Rabi-coupled bosons on the triangular bilayer at filling 1/2

Each site of the infinite triangular bilayer (one layer directly above the other) holds any number of bosons a and b, with n = n_a + n_b. A site has 6 in-plane bonds and 1 interlayer bond.
H = −Σ_in-plane K_ij − ¼ Σ_interlayer K_ij + Σ u_i, with K_ij = a_i†a_j + b_i†b_j + h.c. and u = (5/2)n_a(n_a − 1) + (5/2)n_b(n_b − 1) − 2(a†b + b†a).
Bound e, the lowest energy per site at mean density ⟨n⟩ = 1/2.

Bounds are rounded outwards (lower ones down, upper ones up). Gaps come from the printed numbers.

Anderson's bound writes H as a sum of overlapping cluster Hamiltonians h, each at least its lowest level. A chemical potential handles the density: replacing u by v = u + 7.3n shifts e by 3.65. Each h conserves N = Σ n, so small N can be diagonalized (levels at or near the minimum are rounded down, to certified floors). For the tail of large N, h is bounded by a sum of one-site floors, since ±K_ij ≤ n_i + n_j, and minimizing over the composition, with a†b + b†a ≤ n, gives u ≥ (5/4)n² − (9/2)n.
An in-plane bond has h = −K₁₂ + 0.16(v₁ + v₂). On |b, b⟩, |a, b⟩, |a, a⟩, |b², 0⟩, |ab, 0⟩, |a², 0⟩ (symmetrized) it is [2.336, −0.32√2, 0, −2, 0, 0; −0.32√2, 2.336, −0.32√2, 0, −2, 0; 0, −0.32√2, 2.336, 0, 0, −2; −2, 0, 0, 3.136, −0.32√2, 0; 0, −2, 0, −0.32√2, 2.336, −0.32√2; 0, 0, −2, 0, −0.32√2, 3.136]. For N = 0…5 the lowest levels are 0, −0.1521, −0.146, 0.036, 0.399, 0.948. For whole n the floor is 0.2n² − 0.552n ≥ 0.6n − 1.656 on each end, so h ≥ 0.6N − 3.312, which is at least 0.288 from N = 6 on.
An interlayer bond has 1/4 times the h of an in-plane bond.
So e ≥ −3.65 + 3 × (−0.1521) + 1/2 × (−0.0381) ≥ −4.126.

Trial states bound e from above. The best Gutzwiller product of one-site states that was found has probabilities P(0), P(1), … ≈ 0.586, 0.337, 0.070, 0.007, <0.001, … with |⟨a⟩| = 0.50 and |⟨b⟩| = 0.50. From its unrounded amplitudes, on-site energy −0.80391 and hopping −3.08007 give e ≤ −3.883. Products of clusters of 2 sites, holding 1/6 of the in-plane bonds, give −3.884. Those of 3 sites, holding 1/3 of the in-plane bonds, give −3.886.

In the table, a cluster's bonds first have equal weights within a class, each with its share of its ends. Then each u, n and bond gets its own weight. The chemical potential is optimized for every entry. Sectors up to the listed N (lower for a row's smaller clusters) are certified one by one, on symmetric states, which hold the lowest level by Perron–Frobenius. Gaps from the reweighted bounds to −3.886 are relative to T = 3.08, the size of the hopping energy in the cluster product.
clusters | sites | N ≤ | states in the largest sector | e ≥ (equal) | e ≥ (reweighted) | gap | seconds
bonds | 2, 2 | 18 | 670 | −4.126 | −4.126 | 7.8% | 1
pairs of adjacent bonds of one class + interlayer bonds | 3, 2 | 10 | 1547 | −4.022 | −4.018 | 4.3% | 0.6
triangles + interlayer bonds | 3, 2 | 10 | 546 | −4.020 | −4.017 | 4.3% | 0.4
two triangles on one bond + interlayer bonds | 4, 2 | 12 | 13668 | −4.008 | −4.004 | 3.8% | 4

Once averaged over the lattice's symmetries, a state has the same ⟨n⟩, ⟨u⟩ and ⟨K⟩ throughout each class, and reweighting exploits that. The optimum of the equally weighted two triangles on one bond + interlayer bonds has these uncertified averages:
part | averages | its best share of the class's u or K
α: 2 sites of degree 2 | ⟨n⟩ = 0.50, ⟨u⟩ = −0.90 | 0.30
β: 2 sites of degree 3 | ⟨n⟩ = 0.50, ⟨u⟩ = −0.89 | 0.70
4 in-plane bonds α–β | ⟨K⟩ = 0.99 | 0.71
1 in-plane bond β–β | ⟨K⟩ = 0.99 | 0.29
γ: 2 sites of degree 1 | ⟨n⟩ = 0.50, ⟨u⟩ = −1.00 | <0.01
1 interlayer bond γ–γ | ⟨K⟩ = 1.00 | 1.00
After reweighting, ⟨u⟩ = −1.00 to −0.90 on sites, ⟨K⟩ = 0.99 on in-plane bonds and ⟨K⟩ = 1.00 on interlayer bonds. Leaving the weights of n, of u or of the bonds unoptimized gives −4.006, −4.008 or −4.004. With all weights free, also making equivalent sites agree on every P(n) up to n = 4 adds nothing visible. Thus −4.004 ≤ e ≤ −3.886.

With the hopping scaled by s, using reweighted triangles + interlayer bonds:
s | e ≥ | Gutzwiller e ≤
1/4 | −1.699 | −1.615
1/2 | −2.465 | −2.356
3/4 | −3.239 | −3.116
5/4 | −4.795 | −4.655
3/2 | −5.575 | −5.429
2 | −7.135 | −6.981
As e is concave in s, the true hopping energy at s = 1 is at least (−7.135 + 3.886)/1 = −3.249 and at most (−3.886 + 1.699)/0.75 = −2.916.